The Neumann gap of a polyomino of 16 squares

· A B C D
E F G H ·
I J K · ·
L M N · ·
O P · · ·

With ∂ψ/∂n = 0 on the boundary of these 16 unit squares, the continuum −∇² has λ₁ = 0. Bound λ₂. Refine the bounds with high-order elements.

Bounds are rounded outwards (lower ones down, upper ones up). Widths come from the printed bounds.

Let m be the mean of ψ on a square. Over adjacent pairs, Σ(m − m′)² ≤ ∫|∇ψ|², and the variance within the squares is at most ∫|∇ψ|²/π². Adding the variances between and within them gives 1/λ₂ ≤ 1/a + 1/π², where a is the gap of the squares' graph Laplacian.

Dropping BG, CH, IJ, JK, LM, MN and OP leaves a tree. Join every pair of squares by its path. By Cauchy–Schwarz, 16/a is at most the largest total length of the paths through one link.

link | smaller side | sizes | each side's summed distances to it | total length
AF | ABCD | 4, 12 | 6, 24 | 4×12 + 12×6 + 4×24 = 216
EF | EILO | 4, 12 | 6, 24 | 4×12 + 12×6 + 4×24 = 216
FG | GHKN | 4, 12 | 4, 26 | 4×12 + 12×4 + 4×26 = 200
AB | BCD | 3, 13 | 3, 36 | 3×13 + 13×3 + 3×36 = 186
EI | ILO | 3, 13 | 3, 36 | 3×13 + 13×3 + 3×36 = 186
FJ | JMP | 3, 13 | 3, 28 | 3×13 + 13×3 + 3×28 = 162
BC | CD | 2, 14 | 1, 49 | 2×14 + 14×1 + 2×49 = 140
IL | LO | 2, 14 | 1, 49 | 2×14 + 14×1 + 2×49 = 140
JM | MP | 2, 14 | 1, 41 | 2×14 + 14×1 + 2×41 = 124
GK | KN | 2, 14 | 1, 39 | 2×14 + 14×1 + 2×39 = 120
CD | D | 1, 15 | 0, 63 | 15 + 63 = 78
LO | O | 1, 15 | 0, 63 | 15 + 63 = 78
MP | P | 1, 15 | 0, 55 | 15 + 55 = 70
KN | N | 1, 15 | 0, 53 | 15 + 53 = 68
GH | H | 1, 15 | 0, 41 | 15 + 41 = 56

So a ≥ 2/27 and λ₂ ≥ 0.0735. The full Laplacian has the diagonal (2, 3, 3, 1, 2, 4, 4, 2, 3, 4, 3, 3, 4, 2, 2, 2). With 0.248 taken off it, the pivots are 1.75, 2.18, 2.29, 0.316, 1.75, 2.39, 2.27, −0.491, 2.18, 3.31, 3.29, 2.23, 2.87, 1.09, 1.19, 0.0071. Only H's is negative, so a > 0.248 and λ₂ ≥ 0.241. From above, try a bilinear ψ with these corner values:

  ·   6   8  12  17  19
 −2   2   6  11  15  19
 −4  −3   1   6  12   ·
 −9  −8  −5  −4   ·   ·
−13 −12 −10  −7   ·   ·
−14 −14 −14   ·   ·   ·

Summed from A to P, ∫|∇ψ|² = (112 + 136 + 136 + 64 + 120 + 246 + 300 + 250 + 156 + 256 + 454 + 102 + 160 + 124 + 16 + 64)/6 = 1348/3, ∫ψ² = (1144 + 3148 + 6874 + 11056 + 168 + 204 + 1446 + 4480 + 1374 + 634 + 232 + 4020 + 2836 + 1582 + 6328 + 5656)/36 = 25591/18 and ∫ψ = 1. Without its mean, ψ gives λ₂ ≤ 0.317. On triangles of diameter h, Crouzeix–Raviart elements with Liu's correction, and conforming linear ones, give these lower and upper bounds:

h | edges | lower | upper | width/upper | time
1 | 106 | 0.266 | 0.315 | 16% | 10 ms
1/2 | 404 | 0.278 | 0.297 | 6.4% | 20 ms
1/4 | 1576 | 0.2836 | 0.2903 | 2.3% | 40 ms
1/8 | 6224 | 0.2855 | 0.2881 | 0.90% | 0.3 s (also bounding λ₃ to λ₆)

The finest mesh also proves λ₃ ≥ ρ = 0.756. For a normalized trial state u of energy Λ < ρ and a field σ with div σ = −Λu and σ·n = 0 on the walls, let η² = ∫|σ − ∇u|². Lehmann–Goerisch gives 1/λ₂ ≤ 1/Λ + ρη²/(Λ²(ρ − Λ)).

degree | triangles | η² | lower | upper Λ | width/upper | time
2 | 64 | 0.0046 | 0.2827 | 0.2900 | 2.5% | 20 ms
3 | 160, graded | 6.4×10⁻⁵ | 0.28668 | 0.28679 | 0.038% | 30 ms
4 | 256, graded | 1.8×10⁻⁶ | 0.2867368 | 0.28673972 | 0.0010% | 60 ms